Klein–Gordon levels of a kaon bound to a uniformly charged U nucleus, from both sides

In the continuum in three dimensions (ħ = c = 1, unit mass), (E − V)²ψ = (1 − ∇²)ψ with V = −0.672(3 − r²/361)/38 for r < 19 and −0.672/r beyond. This models a fixed nucleus with Z = 92, with rounded parameters and no other forces, and mc² is taken as 493.7 MeV. Bound the lowest positive E for ℓ = 0, ℓ = 1 and ℓ = 2. Errors are relative to the binding energy 1 − E.

Bounds are rounded outwards (lower ones down, upper ones up). Errors come from the printed numbers.

In each sector, and for any φ(r), completing a square gives 1 − ∇² ≥ M = 1 + φ′ + (2ℓ + 2)φ/r − φ². A solution needs (E − V)² ≥ M somewhere, and V ≤ 0, so E ≥ inf L with L = V + √M. From above, a trial energy E < 1 is at or above the level once ⟨(E − V)²⟩ ≥ 1 + ⟨p²⟩ in some state, so any reduced radial function u gives E ≤ ⟨V⟩ + √(1 + ⟨p²⟩ − ⟨V²⟩ + ⟨V⟩²). From a simple start, and with coefficients from convex optimization, each step adds the term that does best and can be rounded and proved in interval arithmetic, with near ties going to the shorter formula. A few of the others, picked by rank, are compared with it, using unrounded and uncertified optima. The tables give L at a few radii, the lower bound's error, and the time to round and prove it. Errors are measured from the middle of a validated node count's interval.

Take ℓ = 0. A point nucleus gives no bound, since 0.672 > 0.5.
1. With φ = 0.1, M = 0.2/r + 0.99 and L ≥ 0.9568, tightest at r ≈ 10.
2. Adding r/(2500 + r²) removes 89% of the error. That gain would be 88% as large with r e^(−0.02r) and 36% with r/(5 + r). The constant drops out. With φ = 24.3r/(2500 + r²), M = 1 + 72.9/(2500 + r²) − 639.09r²/(2500 + r²)² and L ≥ 0.96109, tightest at r ≈ 9.7.
A node count gives 0.96162367 < E < 0.96162368.
step | L(2) | L(6.4) | L(11) | L(17) | L(30) | error | time
1 | 0.9912 | 0.9595 | 0.9570 | 0.9620 | 0.9759 | 13% | 20 ms
2 | 0.96139 | 0.96120 | 0.96112 | 0.96230 | 0.96334 | 1.4% | 50 ms
u = r e^(−0.12r) has ⟨p²⟩ = 9/625 = 0.0144, ⟨V⟩ ≈ −0.04400 and ⟨V²⟩ ≈ 0.00201, so the root is about 1.00714 and E ≤ 0.9632 (4.1%). u = r e^(−0.408√(r² + 1600)) has ⟨p²⟩ ≈ 0.01421745, ⟨V⟩ ≈ −0.04543898 and ⟨V²⟩ ≈ 0.00210091, so the root is about 1.00706566 and E ≤ 0.9616267 (0.0079%). The Schrödinger level, near 0.9616667 with its rest mass, is too high by about 0.11%.

Take ℓ = 1. As V ≥ −0.672/r, N = ½ + √(2.25 − 0.451584) ≈ 1.84105 gives E ≥ N/√(N² + 0.451584) ≥ 0.9393 (109%).
1. With φ = 0.14, M = 0.56/r + 0.9804 and L ≥ 0.9666, tightest at r ≈ 14.
2. Adding r e^(−0.2r) removes 81% of the error. That gain would be 88% as large with r/√(400 + r²). With φ = 0.2 − 0.075r e^(−0.2r), M = 0.8/r + 0.96 − 0.375e^(−0.2r) + 0.045r e^(−0.2r) − 0.005625r²e^(−0.4r) and L ≥ 0.97014, tightest at r ≈ 6.0 and 17.
3. Adding r e^(−0.1r) removes 43% of the error. That gain would be 91% as large with r/(2500 + r²). With φ = 0.227 − 0.066r e^(−0.2r) − 0.0105r e^(−0.1r), M = 0.908/r + 0.948471 − 0.0525e^(−0.1r) + 0.005817r e^(−0.1r) − 0.33e^(−0.2r) + 0.043164r e^(−0.2r) − 0.00011025r²e^(−0.2r) − 0.001386r²e^(−0.3r) − 0.004356r²e^(−0.4r) and L ≥ 0.9705, tightest at r ≈ 7.2, 17 and 44.
A node count gives 0.97098113 < E < 0.97098114.
step | L(5) | L(10) | L(15) | L(22) | L(30) | error | time
1 | 0.9934 | 0.9699 | 0.9668 | 0.9724 | 0.9771 | 15% | 20 ms
2 | 0.97081 | 0.97158 | 0.97046 | 0.97120 | 0.97211 | 2.9% | 60 ms
3 | 0.97305 | 0.97103 | 0.97061 | 0.97137 | 0.97097 | 1.7% | 0.1 s
u = r² e^(−0.14r) has ⟨p²⟩ = 0.0196, ⟨V⟩ ≈ −0.03769 and ⟨V²⟩ ≈ 0.00151, so the root is about 1.00971 and E ≤ 0.9721 (3.9%). u = r² e^(−0.275√(r² + 625)) has ⟨p²⟩ ≈ 0.02181601, ⟨V⟩ ≈ −0.03983040 and ⟨V²⟩ ≈ 0.00164482, so the root is about 1.01082029 and E ≤ 0.9709899 (0.030%).

Take ℓ = 2. As V ≥ −0.672/r, N = ½ + √(6.25 − 0.451584) ≈ 2.90799 gives E ≥ N/√(N² + 0.451584) ≥ 0.9743 (25%).
1. With φ = 0.17, M = 1.02/r + 0.9711 and L ≥ 0.9765, tightest at r ≈ 17.
2. Adding r e^(−0.2r) removes 88% of the error. That gain would be 59% as large with r/(2500 + r²). With φ = 0.1934 − 0.0729r e^(−0.2r), M = 1.1604/r + 0.96259644 − 0.5103e^(−0.2r) + 0.04277772r e^(−0.2r) − 0.00531441r²e^(−0.4r) and L ≥ 0.97911, tightest at r ≈ 6.7, 18 and 34.
A node count gives 0.97945206 < E < 0.97945207.
step | L(9) | L(14) | L(20) | L(28) | L(40) | error | time
1 | 0.9923 | 0.9783 | 0.9774 | 0.9798 | 0.9815 | 14% | 20 ms
2 | 0.98002 | 0.97979 | 0.97943 | 0.97926 | 0.97920 | 1.7% | 90 ms
u = r³ e^(−0.16r) has ⟨p²⟩ = 16/625 = 0.0256, ⟨V⟩ ≈ −0.032767 and ⟨V²⟩ ≈ 0.001162, so the root is about 1.012676 and E ≤ 0.97991 (2.2%). u = r³ e^(−0.227√(r² + 400)) has ⟨p²⟩ ≈ 0.02583353, ⟨V⟩ ≈ −0.03333865 and ⟨V²⟩ ≈ 0.00117991, so the root is about 1.01280061 and E ≤ 0.9794620 (0.048%).

Without the node counts, the best bounds above put the steps from one of these levels to the next between 4.38 and 4.89 MeV, and between 4.00 and 4.43 MeV.